23 free fermions in a polyomino of 13 squares

· A · B ·
· C D E F
G H I J ·
K L M · ·

A to M are unit squares. Spinless fermions fill the lowest 23 levels λₙ of the continuum −∇² in their union, which has hard walls. Bound each level and the total energy. Which level is sin πx sin πy?

Bounds are rounded outwards (lower ones down, upper ones up). Gaps and percentages come from the printed bounds.

With area 13, the Li–Yau bound on the sum is 2π×23²/13 ≥ 255.6. Cutting the region into rectangles, and freeing each side that isn't entirely wall, lowers every level. A rectangle's levels are π² times the sum of (half-waves/length)² along x and y:

piece | size | hard on | levels/π²
A, B | 1×1 | left, right, top | 1 + (1/2)² = 5/4; too high: 1 + (3/2)² = 13/4
CDE | 3×1 | left | (1/6)² + 0 = 1/36; (1/2)² + 0 = 1/4; (5/6)² + 0 = 25/36; (1/6)² + 1 = 37/36; (1/2)² + 1 = 5/4; (7/6)² + 0 = 49/36; (5/6)² + 1 = 61/36; (3/2)² + 0 = 9/4; too high: (7/6)² + 1 = 85/36
F | 1×1 | right, bottom, top | (1/2)² + 1 = 5/4; too high: (3/2)² + 1 = 13/4
GHIKLM | 3×2 | left, bottom | (1/6)² + (1/4)² = 13/144; (1/2)² + (1/4)² = 5/16; (1/6)² + (3/4)² = 85/144; (5/6)² + (1/4)² = 109/144; (1/2)² + (3/4)² = 13/16; (5/6)² + (3/4)² = 181/144; (7/6)² + (1/4)² = 205/144; (1/6)² + (5/4)² = 229/144; (1/2)² + (5/4)² = 29/16; (7/6)² + (3/4)² = 277/144; (5/6)² + (5/4)² = 325/144; too high: (3/2)² + (1/4)² = 37/16
J | 1×1 | right, bottom | (1/2)² + (1/2)² = 1/2; too high: (1/2)² + (3/2)² = 5/2

Hard partitions raise every level:

piece | size | levels/π²
A, F | 1×1 | 1 + 1 = 2; too high: 1 + 2² = 5
BEJ | 1×3 | 1 + (1/3)² = 10/9; 1 + (2/3)² = 13/9; 1 + 1 = 2; 1 + (4/3)² = 25/9; 1 + (5/3)² = 34/9; too high: 2² + (1/3)² = 37/9
CDHILM | 2×3 | (1/2)² + (1/3)² = 13/36; (1/2)² + (2/3)² = 25/36; 1 + (1/3)² = 10/9; (1/2)² + 1 = 5/4; 1 + (2/3)² = 13/9; 1 + 1 = 2; (1/2)² + (4/3)² = 73/36; (3/2)² + (1/3)² = 85/36; (3/2)² + (2/3)² = 97/36; 1 + (4/3)² = 25/9; (1/2)² + (5/3)² = 109/36; (3/2)² + 1 = 13/4; 1 + (5/3)² = 34/9; too high: (3/2)² + (4/3)² = 145/36
GK | 1×2 | 1 + (1/2)² = 5/4; 1 + 1 = 2; 1 + (3/2)² = 13/4; too high: 2² + (1/2)² = 17/4

Crouzeix–Raviart levels μₙ on triangles of diameter at most h give 1/λₙ ≤ 1/μₙ + (0.1893h)² (Liu). This proves λ₂₅ ≥ 32.1, which lets the Lehmann–Goerisch method turn 24 piecewise polynomial Ritz functions into lower bounds. Level by level, there are four lower bounds and two upper ones:

n | ≥ cut | ≥ enclosing 5×4 box | ≥ Liu | ≥ Lehmann | ≤ Ritz | ≤ partitioned
1 | 0.27 | 1.01 | 2.24 | 2.25511 | 2.25513 | 3.57
2 | 0.89 | 2.19 | 4.11 | 4.13561 | 4.13563 | 6.86
3 | 2.46 | 2.86 | 6.10 | 6.15083 | 6.15085 | 10.97
4 | 3.08 | 4.04 | 6.66 | 6.70773 | 6.70775 | 10.97
5 | 4.93 | 4.16 | 8.97 | 9.04662 | 9.04665 | 12.34
6 | 5.82 | 5.94 | 10.15 | 10.22688 | 10.22691 | 12.34
7 | 6.85 | 6.02 | 11.37 | 11.46266 | 11.46270 | 14.26
8 | 7.47 | 6.93 | 12.18 | 12.26110 | 12.26113 | 14.26
9 | 8.01 | 7.13 | 13.32 | 13.41554 | 13.41557 | 19.74
10 | 10.14 | 8.78 | 14.43 | 14.54240 | 14.54244 | 19.74
11 | 12.33 | 9.10 | 15.15 | 15.26123 | 15.26125 | 19.74
12 | 12.33 | 10.26 | 16.48 | 16.59668 | 16.59671 | 19.74
13 | 12.33 | 10.48 | 18.35 | 18.54373 | 18.54379 | 19.74
14 | 12.33 | 11.44 | 19.01 | 19.20616 | 19.20621 | 20.02
15 | 12.40 | 11.86 | 19.60 | 19.73920 | 19.73921 | 23.31
16 | 13.43 | 12.33 | 20.73 | 20.92412 | 20.92417 | 26.60
17 | 14.05 | 13.42 | 22.52 | 22.78162 | 22.78173 | 27.42
18 | 15.69 | 14.82 | 23.91 | 24.16278 | 24.16298 | 27.42
19 | 16.72 | 15.42 | 24.66 | 24.97988 | 24.98013 | 29.89
20 | 17.88 | 15.81 | 25.96 | 26.26878 | 26.26910 | 32.08
21 | 18.98 | 16.18 | 27.46 | 27.83328 | 27.83381 | 32.08
22 | 22.20 | 16.67 | 28.22 | 28.57973 | 28.58064 | 37.29
23 | 22.27 | 17.00 | 28.40 | 28.77564 | 28.77656 | 37.29

Below, bracketing sums the cut and partitioned columns, and the finer Liu row and the last row sum theirs. The other rows are separate runs. Rows with a polynomial degree use Lehmann–Goerisch and Ritz, on meshes that are plain or graded towards the re-entrant corners. Liu's totals are compared with the last upper bound.

method | size | total ≥ | total ≤ | gap/upper | time
bracketing | 6 and 5 pieces | 252 | 478 | 47% | –
Liu, h = 0.35 | 584 edges | 335.9 | – | 12% | 70 ms
Liu, h = 0.088 | 9824 edges | 379.9 | – | 1.0% | 1.4 s
degree 2 | 169 functions | no bound, as Ritz value 24 is 33.24 | 401.9 | – | 10 ms
degree 3 | 409 functions | 377.0 | 385.1 | 2.1% | 40 ms
degree 3, graded | 1021 functions | 381.5 | 384.4 | 0.75% | 80 ms
degree 5, graded | 4681 functions | 383.8573 | 383.8611 | 0.00099% | 0.4 s

The function sin πx sin πy vanishes on every grid line, so 2π² = 19.739… is an exact level. Only the enclosure of λ₁₅ contains it, so it is that level, and simple. It has 13 nodal domains, where Courant's theorem allows 15.